A ring of 19 squares around 1/4 of a flux quantum

· · · · A ·
· B C D E ·
· F G H I J
· K L ○ M N
O P Q R S ·

A flux f = 1/4 threads the hole ○, and the lettered unit squares are field-free, with Neumann walls. Bound the lowest eigenvalue λ₁ of the continuum magnetic Laplacian.

Bounds, including those on the difference between two levels, are rounded outwards (lower ones down, upper ones up). Gaps and that difference come from the printed bounds.

For an upper bound, let ψ have constant modulus, and let its phase change only across the strips from the hole to the outside: R of length 1; DH, KL and MN of length 2. They add like resistors, to Σ1/length = 5/2, so λ₁ ≤ (π/2)²/(19×5/2) ≤ 0.0520.

From below, split ψ into its means on the squares and a remainder, which costs at least π². That gives 1/λ₁ ≤ 1/a + 1/π², where a is the lowest level of the squares' graph Laplacian, with the phase π/2 on QR. Less 0.0197, that matrix has these Gaussian pivots:

square | neighbours | diagonal | pivot
A | E | 0.9803 | 0.980
B | C F | 1.9803 | 1.980
C | B D G | 2.9803 | 2.475
D | C E H | 2.9803 | 2.576
E | A D I | 2.9803 | 1.572
F | B G K | 2.9803 | 2.352
G | C F H L | 3.9803 | 2.840
H | D G I | 2.9803 | 1.944
I | E H J M | 3.9803 | 2.462
J | I N | 1.9803 | 1.574
K | F L P | 2.9803 | 2.391
L | G K Q | 2.9803 | 1.776
M | I N S | 2.9803 | 2.432
N | J M | 1.9803 | 0.665
O | P | 0.9803 | 0.980
P | K O Q | 2.9803 | 1.349
Q | L P R | 2.9803 | 1.060
R | Q S | 1.9803 | 1.037
S | M R | 1.9803 | 0.0021

All 19 are positive, so a > 0.0197 and λ₁ ≥ 0.0196. On Crouzeix–Raviart triangles of diameter h:

h | edges | Liu's bound | linear Ritz | gap/Ritz | time
1 | 127 | 0.0218 | 0.0284 | 23% | 30 ms
1/2 | 482 | 0.0235 | 0.0262 | 10% | 60 ms
1/4 | 1876 | 0.0242 | 0.0253 | 4.3% | 0.1 s
1/8 | 7400 | 0.02453 | 0.02496 | 1.7% | 0.5 s

Given Liu's bound on a higher level, Lehmann–Goerisch with quartic elements encloses two.

f | graph bound | given | λ₁ | λ₂ | strips' bound
1/16 | 0.00127 | λ₃ ≥ 0.464 | 0.001610 to 0.001611 | 0.2883 to 0.2885 | π²/3040 ≤ 0.00325
1/8 | 0.00510 | λ₃ ≥ 0.477 | 0.006397 to 0.006398 | 0.2723 to 0.2724 | π²/760 ≤ 0.0130
1/4 | 0.0196 | λ₃ ≥ 0.515 | 0.02474 to 0.02475 | 0.2258 to 0.2259 | π²/190 ≤ 0.0520
3/8 | 0.0406 | λ₃ ≥ 0.549 | 0.05117 to 0.05118 | 0.1781 to 0.1782 | 9π²/760 ≤ 0.117
7/16 | 0.0501 | λ₃ ≥ 0.559 | 0.06334 to 0.06336 | 0.1602 to 0.1603 | 49π²/3040 ≤ 0.160
1/2 | 0.0542 | λ₃ ≥ 0.563 | 0.06872 to 0.06873 | 0.1529 to 0.1530 | 2π²/95 ≤ 0.208

At f = 1/2 they avoid crossing by 0.0841 to 0.0843, and the lower quartic state has these probabilities, in percent and uncertified:

  ·   ·   ·   · 7.9   ·
  · 8.1 7.8 7.3 6.9   ·
  · 7.3 6.9 6.3 5.0 4.4
  · 6.1 5.1   ○ 2.3 3.2
6.1 5.3 3.1 0.5 0.4   ·